The ground-state spin of Fe₇Mo as a sulfide-bridged trigonal prism with both ends capped

Sites 1, 3, 4, 5 are Fe³⁺ (s = 5/2); sites 2, 6, 7 are Fe²⁺ (s = 2); site 8 is Mo³⁺ (s = 3/2). H = Σ J Sᵢ·Sⱼ over 15 bonds (model values, cm⁻¹):
J = 300 on 1–3, 1–4, 3–4, 5–8
J = 200 on 1–2, 2–3, 2–4, 5–6, 5–7, 6–8, 7–8
J = 100 on 2–5, 3–6, 4–7, 6–7
Without diagonalizing, which total spin from 1/2 to 35/2 has the least energy E(S)? M is the total Sᶻ.

Bounds are rounded outwards (lower ones down, upper ones up). Differences and the percentage come from the printed bounds.

Lieb–Mattis fails on the loop 1–2–3–1, with its 3 antiferromagnetic bonds. A best collinear state turns 3, 4, 5, 8 down and frustrates 1–2, 3–4, 5–8, 6–7, for an energy −14850 + 2×4400 = −6050 and |M| = 1/2.

S(A) sums the spins on the sites A, and a ⊗ b → c gives the sizes of two spins and of their sum. In a coupled state Sᵢ acts as gᵢS(A) (projection theorem), with g = 1 at first. Joining A to B adds the energy K times the product S(A)·S(B), where K = Σ J gᵢgⱼ over the bonds between them:
  Align S(2,6,7) to 6: g = 1/3, inner bonds 100×4 = 400.
  Align S(3,4) to 5: g = 1/2, inner bonds 300×6.25 = 1875.
  S₅ with S₈, 5/2 ⊗ 3/2 → 3: product (12 − 8.75 − 3.75)/2 = −0.25, K = 300, energy −75; g scales by (8.75 − 0.25)/12 = 17/24 and 7/24.
  S₁ with S(3,4), 5/2 ⊗ 5 → 5/2: product (8.75 − 8.75 − 30)/2 = −15, K = 2×300×(1/2) = 300, energy −4500; g scales by (8.75 − 15)/8.75 = −5/7 and 12/7.
  S(1,3,4) with S(5,8), 5/2 ⊗ 3 → 11/2: product (35.75 − 8.75 − 12)/2 = 7.5, K = 0, energy 0; g scales by (8.75 + 7.5)/35.75 = 5/11 and 6/11.
  S(1,3,4,5,8) with S(2,6,7), 11/2 ⊗ 6 → 1/2: product (0.75 − 35.75 − 42)/2 = −38.5, K = 200×(−25/77)×(1/3) + 2×200×(1/3)×(30/77) + 2×100×(1/3)×(30/77) + 100×(1/3)×(17/44) + 2×200×(1/3)×(17/44) + 2×200×(7/44)×(1/3) = 10925/77, energy −5462.5.
So min E ≤ 400 + 1875 − 75 − 4500 − 5462.5 = −7762.5, with S = 1/2. A matrix-product state certifies E(3/2) ≤ −8087.9. Any sector with a lower bound above that is out.

Split H − 750M into solvable pieces, whose minima add up to a lower bound. M′ is a piece's own M:
  100 S₃·S₆ − 150M′ is least at 5/2 ⊗ 2 → 1/2: 100×(−7) − 150×(1/2) = −775; likewise S₄·S₇
  −100 S₆·S₇ is least at 2 ⊗ 2 → 4: 100×(−4) = −400
  100 S₅·S(2,8) − 150M′ is least at 5/2 ⊗ 7/2 → 1: 100×(−11.25) − 150×1 = −1275
  50 S(1,3,4)² − 100M′ is least at spin 1/2: 50×0.75 − 100×(1/2) = −12.5
  100 S(1,2,3,4)² − 500M′ is least at spin 3/2: 100×3.75 − 500×(3/2) = −375
  100 S(5,6,7,8)² − 600M′ is least at spin 2: 100×6 − 600×2 = −600
Bonds in several pieces get their full J: 200 + 100 = 300 on 1–3, 3–4, 5–8; 200 − 100 = 100 on 6–7 (and bonds equivalent by symmetry). The pieces' fields total 500 + 100 = 600 on 1; 500 + 150 = 650 on 2; 500 + 150 + 100 = 750 on 3, 4; 600 + 150 = 750 on 5, 6, 7, 8. The field missing on single spins costs at most 150×(5/2) + 100×2 = 575. Subtract the squares' s(s+1) terms, 6987.5. The sum is −2×775 − 400 − 1275 − 12.5 − 375 − 600 − 575 − 6987.5 = −11775, so at M = S, E(S) ≥ −11775 + 750S. That reaches −8087.9 at S ≈ 4.92, and excludes S ≥ 11/2.

A moment bound minimizes ⟨H⟩ requiring only ⟨O†O⟩ ≥ 0 for spin polynomials O of a given degree (at degree 3, scalars and vectors on connected sites), and that S² acts as S(S+1) in the moments used. Optimality adds two facts about a sector's lowest state: ⟨[H, Sᵢ·Sⱼ×Sₖ]⟩ = 0, and ⟨[O, [H, O]]⟩ ≥ 0 for O = Σ c Sᵢ·Sⱼ. Certified bounds on E(S) (costs are for S = 3/2), with a dash where one wasn't run:
S | multiplets | degree 1 (18 moments, <0.1 s) ≥ | degree 2 (244, 0.3 s) ≥ | + optimality (244, 0.6 s) ≥ | + degree 3 (1510, 5 s) ≥ | trial ≤
1/2 | 2740 | −9163.0 | −8185.1 | −8163.8 | −8090.8 | −8067.8
3/2 | 5116 | −9254.8 | −8216.6 | −8200.1 | −8130.1 | −8087.9
5/2 | 6840 | −9175.3 | −8094.3 | −8079.7 | −8015.3 | −8006.6
7/2 | 7754 | −8943.6 | −7818.0 | – | – | –
9/2 | 7850 | −8566.7 | −7373.2 | – | – | –
The spins not listed are already excluded.

Degree 1 removes none; degree 2 removes S = 7/2 and 9/2; optimality removes S = 5/2; degree 3 removes none. E(3/2) is enclosed to 42.2 cm⁻¹ (0.52% of 8087.9). The bounds don't decide between S = 1/2 and 3/2. The trial energy for S = 1/2 is 20.1 cm⁻¹ above that for 3/2, and E(1/2) is enclosed to 23.

Uncertified mean ⟨Sᶻᵢ⟩ at M = S = 3/2 in the last relaxation (trial state in brackets): 1.32 (1.31) on {1}, 1.32 (1.29) on {2}, −1.08 (−1.01) on {3,4}, −1.34 (−1.33) on {5}, 1.19 (1.21) on {6,7}, −0.02 (−0.18) on {8}. Over all sites they add up to M, apart from rounding.